Rabi model with a Kerr term: lowest level of a sector

A doublet (σz = ±1, σ₊ = σ₋† = |↑⟩⟨↓|) couples to an untruncated oscillator a. In units of a's quantum,
H = a†a + 2.5σz + 0.02a†²a² + (a + a†)(σ₊ + σ₋).
Enclose the lowest energy E among the states that H connects to |0,↓⟩ (no quanta).

Bounds are rounded outwards (lower ones down, upper ones up). Gaps, misses and percentage errors come from the printed numbers.

aσ₊ annihilates |0,↓⟩, and a†σ₊ and a†σ₋ alternately generate |0,↓⟩, |1,↑⟩, |2,↓⟩, |3,↑⟩, |4,↓⟩, …. In this chain d(n) = ⟨n|H|n⟩ and β(n) = ⟨n−1|H|n⟩², counting sites from 0.
|2j,↓⟩: d(2j) = 2j − 2.5 + 0.02(2j)(2j−1) = 0.08j² + 1.96j − 2.5, β(2j) = 2j.
|2j+1,↑⟩: d(2j+1) = (2j+1) + 2.5 + 0.02(2j+1)(2j) = 0.08j² + 2.04j + 3.5, β(2j+1) = 2j+1.
Thus d = −2.5, 3.5, −0.46, 5.62, 1.74, 7.9, 4.1, 10.34, … and β = 0, 1, 2, 3, 4, 5, 6, 7, ….

For any weight q > 0, a link can lower the energy by at most qψ(n)² + (β/q)ψ(n−1)², by a completed square. So H ≥ diag R, with R(n) = d(n) − q(n) − β(n+1)/q(n+1) and q(0) = 0. The weights q(2j) = 2j and q(2j+1) = 1.6(2j+1) give
R(2j) = 0.08j² + 1.96j − 2.5 − 2j − 0.625 = 0.08j² − 0.04j − 3.125,
R(2j+1) = 0.08j² + 2.04j + 3.5 − 1.6(2j+1) − 1 = 0.08j² − 1.16j + 0.9.
So R = −3.125, 0.9, −3.085, −0.18, −2.885, … and E ≥ R(15) = −3.3.

Now keep sites 0 to 4 exact. For the tail, q(2j) = 0.8(2j) and q(2j+1) = 1.25(2j+1) give
R(2j) = 0.08j² + 1.96j − 2.5 − 0.8(2j) − 0.8 = 0.08j² + 0.36j − 3.3,
R(2j+1) = 0.08j² + 2.04j + 3.5 − 1.25(2j+1) − 1.25 = 0.08j² − 0.46j + 1.
Beyond site 4, R(n) ≥ R(6) = −1.5 ≥ x = −2.6963, so there the pivots of H − x, eliminated inwards by p(n) = d(n) − x − β(n+1)/p(n+1), are at least q(n). From q(5) = 6.25, rounding down:
p(4): 4.4363 − 5/6.25 → 3.6363
p(3): 8.3163 − 4/3.6363 → 7.2162
p(2): 2.2363 − 3/7.2162 → 1.8205
p(1): 6.1963 − 2/1.8205 → 5.0977
p(0): 0.1963 − 1/5.0977 → 0.0001
All are positive, so E ≥ −2.6963. The state ψ = (200, −39, 30, −7, 3) has Σψ² = 42479 and Σdψ² = −100000 + 5323.5 − 414 + 275.38 + 15.66 = −94799.46, and the links subtract 2(7800√1 + 1170√2 + 210√3 + 21√4) ≥ 19720.7, so ⟨H⟩ ≤ (−94799.46 − 19720.7)/42479 ≤ −2.6959.

The coupling lowers the level by S = d(0) − E ≈ 0.196. Each row is a separate certificate, whose pivots keep more digits than the worked ones.
last site kept | lower (pivots) | upper (chain cut there) | gap/S | time
1 | −2.86 (tail) | −2.66 | 1.0 | 2 ms
2 | −2.708 | −2.688 | 0.10 | 6 ms
3 | −2.6964 | −2.6950 | 0.0071 | 3 ms
5 | −2.696081 | −2.696060 | 1.1e-4 | 3 ms
6 | −2.6960760 | −2.6960739 | 1.1e-5 | 3 ms
8 | −2.696075315 | −2.696075303 | 6.1e-8 | 3 ms
(tail): set by the least R further out.

The bound −3.3 misses by 308% of S, of which 54% is ⟨R⟩ − R(15) and 46% the dropped squares. Uncertified, ⟨a†a⟩ ≈ 0.0846 and ⟨σz⟩ ≈ −0.925.

Second-order perturbation theory about site 0 gives −2.5 − 1/6 ≈ −2.6667, which is too high by 15% of S. Fourth order adds (1/6²)(1/6 − 2/2.04) ≈ −0.0226, and the sum, −2.6893, is too high by 3.5% of S. Without the odd links (rotating-wave approximation) the lowest level is the unpaired |0,↓⟩, at −2.5, which is too high by 100% of S.

With the couplings scaled by λ, new round weights, and the miss and S taken from each row's upper bound:
λ | bound from the least R | E | its miss/S
0.25 | −2.5500 | [−2.5106, −2.5105] | 376%
0.5 | −2.7000 | [−2.5432, −2.5431] | 364%
1.5 | −4.000 | [−3.106, −3.105] | 148%
2 | −5.70 | [−4.24, −4.23] | 85%
3 | −9.100 | [−8.210, −8.209] | 16%